Random isotopes in a harmonic honeycomb lattice with second neighbours: the zero-point energy

Atoms of mass 1 on the infinite honeycomb lattice with second neighbours (short bonds to first and long bonds to second neighbours) have one displacement x each. A site has 3 short bonds and 6 long bonds. A bond costs ½K(x_i − x_j)², with K = 2 (short) and 1 (long), and each site has a tether x². Independently, with probability 1/3, each atom has its mass multiplied by 1/2.
Bound the quantum ground-state energy per atom, e, with ħ = 1.

Bounds and ranges, including those in percent, are rounded outwards (lower ends down, upper ends up). Gaps and other percentages come from the printed bounds.

Let ξ = 1 or 2 be the factor on an atom's inverse mass, so that ξ_k = ⟨ξᵏ⟩ = 4/3, 2, 10/3, 6, 34/3. With D the force-constant matrix in mass-weighted coordinates, e = ½ tr √D per atom. This is 1.841576 to 1.841577 if every ξ = 1, and 2.604383 to 2.604384 if every ξ = 2. It is jointly concave in the ξ's and, as a trace norm, jointly convex in their square roots. By Jensen's inequality, the uniform crystal with ξ = 4/3 gives e ≤ 2.12647, and that with ξ = 1.295 ≤ ⟨√ξ⟩² gives e ≥ 2.09567. The latter is also the energy of two pure domains, up to rounding, and in that form e ≥ 2/3 × 1.841576 + 1/3 × 2.604383 ≥ 2.09584.

At most μ₀ = 1 mode per atom can have ω > 0. The moments μ_k = tr Dᵏ per atom are sums over closed walks on the atoms. Staying has the weight 14/m, and stepping along a bond −K/m. Using one atom j times brings a factor ξ_j:
μ₁ = 14ξ₁ = 56/3
μ₂ = 196ξ₂ + 18ξ₁² = 424
μ₃ = 2744ξ₃ + 756ξ₁ξ₂ − 84ξ₁³ = 98672/9
μ₄ = 38416ξ₄ + 14112ξ₁ξ₃ + 7110ξ₂² − 4164ξ₁²ξ₂ + 456ξ₁⁴ = 8323880/27
μ₅ = 537824ξ₅ + 246960ξ₁ξ₄ + 250740ξ₂ξ₃ − 63420ξ₁²ξ₃ − 64560ξ₁ξ₂² + 26640ξ₁³ξ₂ − 2820ξ₁⁵ = 740087792/81

Now 2e sums ω over the modes, and μ_k sums ω²ᵏ. By Hölder's inequality, e ≤ ½√(μ₀μ₁) ≤ 2.1603 and e ≥ ½√(μ₁³/μ₂) ≥ 1.9583. Polynomials that are nonnegative for ω ≥ 0 and have no odd power beyond ω, summed over the modes, do better:
(ω − 4)²(ω − 5)²(ω² + 18ω + 101) = ω⁶ − 102ω⁴ + 6141ω² − 29160ω + 40400 ≥ 0, so 58320e ≤ 40400μ₀ + 6141μ₁ − 102μ₂ + μ₃, or e ≤ 2.1048.
ω(ω − 4)²(ω − 6)²(31ω³ + 620ω² + 4444ω + 12000) = 31ω⁸ − 3368ω⁶ + 137968ω⁴ − 3200256ω² + 6912000ω ≥ 0, so 13824000e ≥ 3200256μ₁ − 137968μ₂ + 3368μ₃ − 31μ₄, or e ≥ 2.0694.

Such polynomials with n double roots need the moments up to μ_2n, and the best roots are Gauss nodes. The moments are exact, from an expansion in the fluctuations of ξ with the listed number of terms.
n | μ_2n/μ_(2n−1) | terms | e ≥ | e ≤ | gap/upper bound | seconds from n − 1 to n
2 | 28.1 | 1335 | 2.0762 | 2.1025 | 1.3% | 0.003
3 | 30.6 | 14358 | 2.0901 | 2.0974 | 0.35% | 0.02
4 | 31.7 | 137142 | 2.09470 | 2.09661 | 0.091% | 0.2
5 | 32.3 | 1247702 | 2.09582 | 2.09644 | 0.030% | 3
The moments haven't caught up with the lower bound from uniform crystals, and 2.09584 ≤ e ≤ 2.09644.

The random mixture lies at most 0.029% above two pure domains. At other probabilities, with n = 4 or the domains for the lower bound:
probability | μ₁ | μ₂ | e ≥ | e ≤ | excess over domains
0.1 | 15.4 | 276.58 | 1.91785 (domains) | 1.91829 | at most 0.023%
0.25 | 17.5 | 371.125 | 2.03227 (domains) | 2.03297 | at most 0.035%
0.5 | 21 | 530.5 | 2.22297 (domains) | 2.22378 | at most 0.037%
0.75 | 24.5 | 692.125 | 2.41368 (domains) | 2.41427 | at most 0.025%
0.9 | 26.6 | 790.18 | 2.52810 (domains) | 2.52841 | at most 0.013%